BH₄⁸⁺ as a twisted bow tie: a two-sided bound from Temple's inequality, with the next level bounded by Sturmians

An electron moves around these fixed nuclei, with positions (x, y, z) in bohr:
  1: charge 5 at (0, 0, 0)
  2: charge 1 at (0.096, 0, 0.209)
  3: charge 1 at (−0.096, 0, 0.209)
  4: charge 1 at (0, 0.096, −0.209)
  5: charge 1 at (0, −0.096, −0.209)
E is the ground-state energy. In atomic units, without the constant repulsion between the nuclei, H = −∇²/2 + V, where V is the sum over the nuclei of −(charge)/(distance from the nucleus). Write Δ for ∇².
A variational calculation with many Gaussians gives E ≈ −27.062 (computed). It guides the search, but the proof does not rely on it. The task is to bound E from both sides, without a basis set. Proved bounds are rounded outwards at each step, and the window comes from the printed bounds.

Let E₁ be the next level among states that are even in x and y, as the lowest one is. On these states (H − E)(H − E₁) ≥ 0, as no level lies between. For a trial state with mean ⟨H⟩ < E₁ and variance σ² = ⟨H²⟩ − ⟨H⟩², that gives
  ⟨H⟩ − σ²/(E₁ − ⟨H⟩) ≤ E ≤ ⟨H⟩ (Temple's inequality).
E₁ may be replaced by a proved lower bound that is still above ⟨H⟩, but not by a variational estimate, which is too high. So first bound E₁ from below.

Let T = (k² − ∇²)/2. By the Birman–Schwinger principle, H has as many levels below −k²/2 as −kT⁻¹V has eigenvalues above k. For one nucleus of charge Z, that operator's eigenvalues are Z/n, and its eigenfunctions are the Sturmians of shell n, which are hydrogen-like orbitals that all have the exponent k. Keep the shells n ≤ N on each nucleus, and raise its other eigenvalues to Z/(N + 1). In the inner product ⟨f|T|g⟩, that gives
  −kT⁻¹V ≤ C + F,
where the number C is the sum of Z/(N + 1) over the nuclei, and F is the sum of Z(1/n − 1/(N + 1)) times the projection on each shell that is kept. F has finite rank, so its eigenvalues are those of a small matrix of the Sturmians' overlaps. These are polynomials times exponentials, such as (1 + kR) exp(−kR) for two 1s Sturmians a distance R apart. If C plus F's second largest eigenvalue on these states is at most k, then E₁ ≥ −k²/2. Each step tries one more shell on each group of nuclei, up to N = 3, and keeps the best if it gains enough. Here are the smallest such k, rounded up, as shells are added, where N is listed for the groups of nuclei {1} and {2, 3, 4, 5}:
  N | size of the matrix | C | k | F's two largest eigenvalues | −k²/2, rounded down
  1, 1 | 3 | 4.500 | 5.03 | 3.508, 0.522 | −12.7
  2, 1 | 5 | 3.667 | 4.98 | 4.344, 1.307 | −12.5
  1, 2 | 9 | 3.833 | 4.75 | 4.163, 0.908 | −11.3 (kept)
One more step, not shown, raises the bound by less than 5% of its distance from the computed E, so it is not kept. At k = 4.75, the condition was verified in interval arithmetic, which proves E₁ ≥ −11.3.

Terms that are alike share a coefficient, and are written as sums:
  Σ is over all the nuclei
  Σ_K is over the pairs (2, 3) and (4, 5), 0.19 apart
  Σ_L is over the pairs (1, 2), (1, 3), (1, 4) and (1, 5), 0.23 apart
  Σ_T is over the triples (1, 2, 3) and (1, 4, 5)
Inside a sum, a, b and d are the electron's distances from the first, second and third nucleus. So |∇a| = 1 and Δa = 2/a, and c = ∇a·∇b is the cosine of the angle between the directions to the two nuclei. Also r² = x² + y² + z².

Now take ψ = P, with P a combination of Slater-like functions, so that Hψ = VP − ΔP/2. The variance is the mean square of Hψ/ψ − ⟨H⟩, the deviation of the local energy. The tables of regions show where that is large, but do not steer the search. Each round scans a fixed list of functions, with exponents and constants sized from the variational calculation, skipping any that are nearly combinations of those in use. Of the candidates that do not raise ⟨H⟩ too far, it keeps the one that gives the least σ². The others shown are sampled afterwards, favouring a low σ² or ⟨H⟩ but leaving out near-ties with the one kept. These rounds are only computed, and the last state is then treated rigorously.

Using the computed E, draw an exponent at random near 0.9√(−2E), and round it. Start with equal orbitals on all the nuclei, P = Σ(exp(−6.4a)).
Then ⟨H⟩ ≈ −24.3 and σ² ≈ 290. Temple's correction is about 290/13 ≈ 22.

Round 1. The variance comes from these regions:
  region | probability | share of σ² | mean deviation there
  within 0.05 of nucleus 1 | 1% | 12% | −60
  within 0.05 of nucleus 2, 3, 4 or 5 | 2% | 52% | 60
  in between | 94% | 36% | −1
  over 0.5 from every nucleus | 3% | under 0.5% | 0.8
Some of the candidates have these Laplacians:
  f = z² exp(−6.4√(0.05 + r²))/(0.05 + r²), Δf = (2/(0.05 + r²) − 44.8z²/((0.05 + r²)√(0.05 + r²)) − 14z²/(0.05 + r²)² + 40.96r²z²/(0.05 + r²)² + 32r²z²/((0.05 + r²)²√(0.05 + r²)) + 8r²z²/(0.05 + r²)³) exp(−6.4√(0.05 + r²)).
  f = Σ_L(exp(−5.12a − 1.28b)), Δf = Σ_L((−10.24/a − 2.56/b + 1.6384(17 + 8c)) exp(−5.12a − 1.28b)).
  f = Σ_K(ab exp(−5a − 5b)), Δf = Σ_K((2a/b + 2b/a − 10a(2 + c) − 10b(2 + c) + 2c + 50ab(1 + c)) exp(−5a − 5b)).
  f = Σ_L(b² exp(−6.4a)), Δf = Σ_L((6 − 12.8b²/a + 40.96b² − 25.6bc) exp(−6.4a)).
  f = Σ_L(b exp(−6.4a)), Δf = Σ_L((2/b − 12.8b/a + 40.96b − 12.8c) exp(−6.4a)).
With the coefficients that minimize σ² for each of the 84 candidates, the results include:
  function | its coefficient | ⟨H⟩ | σ²
  z² exp(−6.4√(0.05 + r²))/(0.05 + r²) | no gain (meaning under about 1%)
  Σ_L(exp(−5.12a − 1.28b)) | 8.7 | −27.009 | 1.34
  Σ_K(ab exp(−5a − 5b)) | 58 | −24.215 | 118
  Σ_K(exp(−6.4b)/(0.5 + a) + exp(−6.4a)/(0.5 + b)) | −0.50 | −25.632 | 68.2
  Σ_L(b² exp(−6.4a)) | 23 | −22.065 | 88.5
  Σ_L(b exp(−6.4a)) | 6.5 | −25.622 | 41.9
Keep Σ_L(exp(−5.12a − 1.28b)). Rounded, P = Σ(exp(−6.4a)) + 9 Σ_L(exp(−5.12a − 1.28b)).
Then ⟨H⟩ ≈ −27.010 and σ² ≈ 1.3. Temple's correction is about 1.3/16 ≈ 0.081.

Round 2. The variance comes from these regions:
  region | probability | share of σ² | mean deviation there
  within 0.05 of nucleus 1 | 2% | under 0.5% | 0.02
  within 0.05 of nucleus 2, 3, 4 or 5 | 1% | 3% | −1.7
  in between | 95% | 82% | within ±0.05
  over 0.5 from every nucleus | 2% | 15% | 3.2
Some of the candidates have these Laplacians:
  f = Σ_K((a² − b²) exp(−10a) + (b² − a²) exp(−10b)), Δf = Σ_K((−60a + 20b²/a + 100a² − 100b² + 40bc) exp(−10a) + (20a²/b − 60b − 100a² + 40ac + 100b²) exp(−10b)).
  f = r² exp(−6.4√(0.05 + r²)), Δf = (6 + 40.96r⁴/(0.05 + r²) + 6.4r⁴/((0.05 + r²)√(0.05 + r²)) − 44.8r²/√(0.05 + r²)) exp(−6.4√(0.05 + r²)).
With the coefficients that minimize σ² for each of the 82 candidates, the results include:
  function | its coefficient | ⟨H⟩ | σ²
  Σ_T((a + b + d) exp(−2.2a − 2.2b − 2.2d)) | −1.4 | −27.0455 | 0.754
  Σ_K((a² − b²) exp(−10a) + (b² − a²) exp(−10b)) | 1.7 | −27.0083 | 1.30
  Σ_K(ab exp(−5a − 5b)) | −22 | −27.0283 | 1.06
  r² exp(−6.4√(0.05 + r²)) | −25 | −27.0585 | 0.245
Keep r² exp(−6.4√(0.05 + r²)). Rounded, P = Σ(exp(−6.4a)) + 8 Σ_L(exp(−5.12a − 1.28b)) − 25r² exp(−6.4√(0.05 + r²)).
Then ⟨H⟩ ≈ −27.058 and σ² ≈ 0.25. Temple's correction is about 0.25/16 ≈ 0.016.
One more round finds a smaller σ², but it is below the search's preset floor on σ², so that state is not kept, and the search stops.

For the last state kept, integration with interval arithmetic on boxes, with separate bounds at the nuclei and far away, gives −27.0598 ≤ ⟨H⟩ ≤ −27.0570 and σ² ≤ 0.251. Temple's correction is at most 0.251/15.7 ≤ 0.0160, which proves −27.0758 ≤ E ≤ −27.0570, a window of 0.019.